A biaxial molecular magnet of spin 33/2 in a tilted field: bounds from sums of squares

A giant spin has the anisotropy D S_z² + E′(S_x² − S_y²), with D = −1 and E′ = 0.1, so that z is its easy axis and x its hard one. The Zeeman field is (15, 0, 15). On the 34 states of S = 33/2, with [S_x, S_y] = iS_z,
H = 0.1 S_x² − 0.1 S_y² − S_z² − 15 S_x − 15 S_z.
Bound the lowest eigenvalue E.

Bounds are rounded outwards (lower ones down, upper ones up). Gaps and percentages come from the printed numbers, unless stated otherwise.

A coherent state along the unit vector n has ⟨S_x²⟩ = 264 n_x² + 8.25, so ⟨H⟩ = 26.4 n_x² − 26.4 n_y² − 264 n_z² − 247.5 n_x − 247.5 n_z − 8.25. At n = (0.295, 0, √0.912975), E ≤ −556.4760. At the unrounded minimum the curvatures of ⟨H⟩/S are 44.497 and 47.840, so harmonic fluctuations would lower its −556.47605 by (√47.840 − √44.497)²/4, to −556.49118 (uncertified). With m the projection on the unrounded best n, the states m = 31/2 and 29/2 lie 46.2 and 90.6 above m = 33/2, and |⟨33/2|H|29/2⟩| ≈ 1.20. Mixing m ≥ 29/2 gives E ≤ −556.49196 and m ≥ 25/2 gives E ≤ −556.49201.

Berezin–Lieb. H is an integral over coherent-state projectors, which resolve the identity, of a function found by S_x → 17.5 n_x and S_x² → 17.5·18 n_x² − 8.75. So E is at least that function's minimum on the sphere. The function is 31.5 n_x² − 31.5 n_y² − 315 n_z² − 262.5 n_x − 262.5 n_z + 8.75. Adding 451.395 (n² − 1) and completing squares, E ≥ 8.75 − 451.395 − 131.25²/482.895 − 131.25²/136.395 ≥ −604.6176.

Real squares. Adding 1.46 times the Casimir S_x² + S_y² + S_z² = 288.75 gives H + 421.575 = 1.56 S_x² + 1.36 S_y² + 0.46 S_z² − 15 S_x − 15 S_z. Completing each square, E ≥ −421.575 − 7.5²/1.56 − 7.5²/0.46 ≥ −579.9154. Equality would need the sharp values S_x ≈ 4.81, S_y = 0 and S_z ≈ 16.3, against ΔS_x ΔS_y ≥ |⟨S_z⟩|/2 ≈ 8.15.

Complex squares are positive too, and bring in the commutators:
A = 1.530975 S_x + 1.40877 iS_y − 7.438895, A†A = 2.343884450625 S_x² + 1.9846329129 S_y² − 22.77752454525 S_x − 2.15679165075 S_z + 55.337158821025,
B = 0.430975 S_z − 0.12221 iS_y − 6.795615, B†B = 0.0149352841 S_y² + 0.185739450625 S_z² − 0.05266945475 S_x − 5.85748034925 S_z + 46.180383228225.
With 1.430975 times the Casimir,
H + 413.19403125 = 1.530975 S_x² + 1.330975 S_y² + 0.430975 S_z² − 15 S_x − 15 S_z = A†A/1.530975 + B†B/0.430975 + r S_y² − 7.438895²/1.530975 − 6.795615²/0.430975,
where r = 1.330975 − 1.40877²/1.530975 − 0.12221²/0.430975 ≈ 7.5×10⁻⁷ > 0. So E ≥ −413.19403125 − 7.438895²/1.530975 − 6.795615²/0.430975 ≥ −556.49236.

Diagonalization gives E ≤ −556.492011, which is about 0.0160 below the best coherent state's −556.47605. Gaps are shares of that 0.0160. The ground state's unrounded moments give ⟨A†A/1.530975⟩ ≈ 1.6×10⁻⁵, ⟨B†B/0.430975⟩ ≈ 0.00032 and ⟨r S_y²⟩ ≈ 6.4×10⁻⁶. The harmonic estimate is too high by 5.2%. The best sums of squares of polynomials of degree d in the spin give these bounds, beside the (uncertified) moments of their dual solutions. Each row has its own certificate, which isn't printed, so d = 1 can beat the rounded squares above.
d | operators | E ≥ | gap | ⟨S_x²⟩ | ⟨S_y²⟩ | ⟨S_z²⟩ | ⟨S_x⟩ | ⟨S_z⟩ | time
1 | 4 | −556.492346 | 2.1% | 30.86 | 8.57 | 249.32 | 4.86 | 15.77 | 20 ms
2 | 9 | −556.492012 | 0.0063% | 30.87 | 8.56 | 249.32 | 4.86 | 15.77 | 50 ms
exact | – | −556.492012 | – | 30.87 | 8.56 | 249.32 | 4.86 | 15.77 | –

For other spins, with the linear terms multiplied by S/16.5, the energy, that scale and each method's gap are below. The row S = 33/2 uses the figures above, and the others unrounded ones.
S | E ≤ | scale | Berezin–Lieb | real squares | d = 1 | d = 2
8 | −131.0238 | 0.00721 | 330654% | 156568% | 4.2% | ≤0.01%
33/2 | −556.4920 | 0.0160 | 300785% | 146396% | 2.1% | 0.0063%
33 | −2224.3770 | 0.0329 | 289313% | 142684% | 1.1% | ≤0.01%
66 | −8894.3717 | 0.0668 | 283588% | 140795% | 0.53% | ≤0.01%